A sum of squares for a cluster–Ising model on an infinite zigzag ladder

Each site has a spin ½ with Pauli matrices X, Y, Z, and a string is a product of these. H is the sum of h over all shifts of the site numbers by multiples of 2. Enclose the ground-state energy per cell, e₀, for
  (a) h = −2Z₁Z₂X₃Z₄Z₅ − 2Z₂Z₃X₄Z₅Z₆ − Y₁Y₂ − Y₁Y₃ − Y₂Y₃ − Y₂Y₄
  (b) h = −2Z₁Z₂X₃Z₄Z₅ − Z₂Z₃X₄Z₅Z₆ + Y₁Y₂ + 3Y₁Y₃ + Y₂Y₃ + 3Y₂Y₄
  (c) h = −2Z₁Z₂X₃Z₄Z₅ − 2Z₂Z₃X₄Z₅Z₆ − Z₁Z₂ − Z₁Z₃ − Z₂Z₃ − Z₂Z₄

Bounds are rounded outwards (lower ones down, upper ones up). Unless stated otherwise, percentages come from the rounded numbers as printed.

(a) Giving each term its own lowest eigenvalue, e₀ ≥ −8. The aim is to write the energy as a constant plus squares A†A, whose means cannot be negative. H is unchanged by shifts. Average the ground state over them, and write ≃ between operators that then have equal means. In A†A, two strings with real coefficients leave a cross term only if they commute, and a relative factor i reverses that. Take
  A₁ = 6 − 4Z₂Z₃X₄Z₅Z₆ − 2Y₅Y₇ − 3Y₆Y₇
    A₁² = 65 − 48Z₂Z₃X₄Z₅Z₆ − 24Y₅Y₇ − 36Y₆Y₇ + 12Y₅Y₆ ≃ 65 − 48Z₂Z₃X₄Z₅Z₆ − 24Y₁Y₃ − 36Y₂Y₃ + 12Y₁Y₂
  A₂ = 6 − 4Z₁Z₂X₃Z₄Z₅ − 2Y₄Y₆ − 3Y₅Y₆
    A₂² = 65 − 48Z₁Z₂X₃Z₄Z₅ − 24Y₄Y₆ − 36Y₅Y₆ + 12Y₄Y₅ ≃ 65 − 48Z₁Z₂X₃Z₄Z₅ − 24Y₂Y₄ − 36Y₁Y₂ + 12Y₂Y₃
Let W = A₁² + A₂², and compare it with the energy term by term:
operator | coefficient in W | in 24h
Z₁Z₂X₃Z₄Z₅ | −48 | −48
Z₂Z₃X₄Z₅Z₆ | −48 | −48
Y₁Y₂ | 12 − 36 = −24 | −24
Y₁Y₃ | −24 | −24
Y₂Y₃ | −36 + 12 = −24 | −24
Y₂Y₄ | −24 | −24
1 | 65 + 65 = 130 | 0
So 24h ≃ W − 130. As ⟨W⟩ ≥ 0, e₀ ≥ −65/12 ≥ −5.4167.

For an upper bound, start from the uniform mixture with Y₁Y₂ = Y₁Y₃ = 1, repeated every two sites. With c = cos θ and s = sin θ, U = exp(iθG/2) has U†PU = cP + i·sPG if P anticommutes with G. Apply U, with all its repeats, in turn for
  G = Y₁X₂Z₃X₄Z₅Z₆, c₁ = 24/25, s₁ = −7/25
  G = Z₁Z₂X₃Z₄X₅Y₆, c₂ = 24/25, s₂ = −7/25
Only products of the fixed strings have nonzero means in the starting state, so ⟨Z₁Z₂X₃Z₄Z₅⟩ = −c₁s₂ = 168/625, ⟨Z₂Z₃X₄Z₅Z₆⟩ = −s₁c₂ = 168/625, ⟨Y₁Y₂⟩ = ⟨Y₂Y₃⟩ = c₁c₂ = 576/625, ⟨Y₁Y₃⟩ = ⟨Y₂Y₄⟩ = c₁²c₂² = 331776/390625. This gives ⟨h⟩ = −2·(168/625) − 2·(168/625) − 576/625 − 331776/390625 − 576/625 − 331776/390625 ≤ −4.6170.

Hence −5.4167 ≤ e₀ ≤ −4.6170, a gap of 17% of the trial energy's depth below the spectrum's mean (at 0). A ring of 12 sites gives −4.761 (uncertified). Of the unrounded lower bound's slack in that ring, in shares rounded to add up, the squares in turn hold 50%, 50%.

(b) Term by term, e₀ ≥ −11. Average as before. Take
  A₁ = 4 − 2Z₁Z₂X₃Z₄Z₅ + 3Y₄Y₆ + Y₅Y₆ + Y₅Y₇
    A₁² = 31 − 16Z₁Z₂X₃Z₄Z₅ + 24Y₄Y₆ + 8Y₅Y₆ + 8Y₅Y₇ + 6Y₄Y₅ + 6Y₄Y₅Y₆Y₇ + 2Y₆Y₇ ≃ 31 − 16Z₁Z₂X₃Z₄Z₅ + 24Y₂Y₄ + 8Y₁Y₂ + 8Y₁Y₃ + 8Y₂Y₃ + 6Y₂Y₃Y₄Y₅
  A₂ = 2 − Z₂Z₃X₄Z₅Z₆ + 2Y₁Y₃
    A₂² = 9 − 4Z₂Z₃X₄Z₅Z₆ + 8Y₁Y₃
  A₃ = Y₂Y₃ − Y₄Y₅
    A₃² = 2 − 2Y₂Y₃Y₄Y₅
Let W = A₁² + 2A₂² + 3A₃²:
operator | in W | in 8h
Z₁Z₂X₃Z₄Z₅ | −16 | −16
Z₂Z₃X₄Z₅Z₆ | 2·(−4) = −8 | −8
Y₁Y₂ | 8 | 8
Y₁Y₃ | 8 + 2·8 = 24 | 24
Y₂Y₃ | 8 | 8
Y₂Y₄ | 24 | 24
Y₂Y₃Y₄Y₅ | 6 + 3·(−2) = 0 | 0
1 | 31 + 2·9 + 3·2 = 55 | 0
So 8h ≃ W − 55. Thus e₀ ≥ −55/8 = −6.875.

For an upper bound, take the uniform mixture with Y₁Y₃ = Y₂Y₄ = −1, repeated every two sites. Only products of the fixed strings have nonzero means, so ⟨Z₁Z₂X₃Z₄Z₅⟩ = ⟨Z₂Z₃X₄Z₅Z₆⟩ = ⟨Y₁Y₂⟩ = ⟨Y₂Y₃⟩ = 0. This gives ⟨h⟩ = 3·(−1) + 3·(−1) = −6.

Hence −6.875 ≤ e₀ ≤ −6, a gap of 15% of the trial energy's depth below the spectrum's mean (at 0). A ring of 12 sites gives −6.212. The squares hold 61%, 35%, 4%.

(c) Term by term, e₀ ≥ −8. Average as before. Take
  A₁ = 11 − 7Z₂Z₃X₄Z₅Z₆ − 2Z₃Z₄ − 3Z₄Z₅ − 4Z₄Z₆ − Z₁Z₄
    A₁² = 200 − 154Z₂Z₃X₄Z₅Z₆ − 44Z₃Z₄ − 66Z₄Z₅ − 88Z₄Z₆ − 22Z₁Z₄ + 12Z₃Z₅ + 16Z₃Z₆ + 4Z₁Z₃ + 24Z₅Z₆ + 6Z₁Z₅ + 8Z₁Z₆ ≃ 200 − 154Z₂Z₃X₄Z₅Z₆ − 20Z₁Z₂ − 66Z₂Z₃ − 88Z₂Z₄ − 6Z₁Z₄ + 16Z₁Z₃ + 6Z₁Z₅ + 8Z₁Z₆
  A₂ = 8 − 5Z₁Z₂X₃Z₄Z₅ − Z₁Z₃ − Z₂Z₃ − 2Z₃Z₄ − 2Z₃Z₅
    A₂² = 99 − 80Z₁Z₂X₃Z₄Z₅ − 16Z₁Z₃ − 16Z₂Z₃ − 32Z₃Z₄ − 32Z₃Z₅ + 2Z₁Z₂ + 4Z₁Z₄ + 4Z₁Z₅ + 4Z₂Z₄ + 4Z₂Z₅ + 8Z₄Z₅ ≃ 99 − 80Z₁Z₂X₃Z₄Z₅ − 48Z₁Z₃ − 8Z₂Z₃ − 30Z₁Z₂ + 4Z₁Z₄ + 4Z₁Z₅ + 4Z₂Z₄ + 4Z₂Z₅
Let W = A₁² + 2A₂²:
operator | in W | in 80h
Z₁Z₂X₃Z₄Z₅ | 2·(−80) = −160 | −160
Z₂Z₃X₄Z₅Z₆ | −154 | −160
Z₁Z₂ | −20 + 2·(−30) = −80 | −80
Z₁Z₃ | 16 + 2·(−48) = −80 | −80
Z₂Z₃ | −66 + 2·(−8) = −82 | −80
Z₂Z₄ | −88 + 2·4 = −80 | −80
Z₁Z₄ | −6 + 2·4 = 2 | 0
Z₁Z₅ | 6 + 2·4 = 14 | 0
Z₁Z₆ | 8 | 0
Z₂Z₅ | 2·4 = 8 | 0
1 | 200 + 2·99 = 398 | 0
So 80h ≃ W − 398 − 6Z₂Z₃X₄Z₅Z₆ + 2Z₂Z₃ − 2Z₁Z₄ − 14Z₁Z₅ − 8Z₁Z₆ − 8Z₂Z₅. As ⟨W⟩ ≥ 0 and no string's mean exceeds 1 in size, e₀ ≥ (−398 − 6 − 2 − 2 − 14 − 8 − 8)/80 = −5.475.

For an upper bound, start from the uniform mixture with Z₁Z₂ = Z₁Z₃ = 1, repeated every two sites. Apply U, with all its repeats, in turn for
  G = Z₁Z₂Y₃Z₅, c₁ = 15/17, s₁ = −8/17
  G = Z₂Y₄Z₅Z₆, c₂ = 12/13, s₂ = −5/13
Then ⟨Z₁Z₂X₃Z₄Z₅⟩ = −s₁c₂ = 96/221, ⟨Z₂Z₃X₄Z₅Z₆⟩ = −c₁s₂ = 75/221, ⟨Z₁Z₂⟩ = ⟨Z₂Z₃⟩ = c₁c₂ = 180/221, ⟨Z₁Z₃⟩ = c₁² = 225/289, ⟨Z₂Z₄⟩ = c₂² = 144/169. This gives ⟨h⟩ = −2·(96/221) − 2·(75/221) − 180/221 − 225/289 − 180/221 − 144/169 ≤ −4.8070.

Hence −5.475 ≤ e₀ ≤ −4.8070, a gap of 14% of the trial energy's depth below the spectrum's mean (at 0). A ring of 12 sites gives −5.033. The squares hold 25%, 29%, and the leftover terms 46%.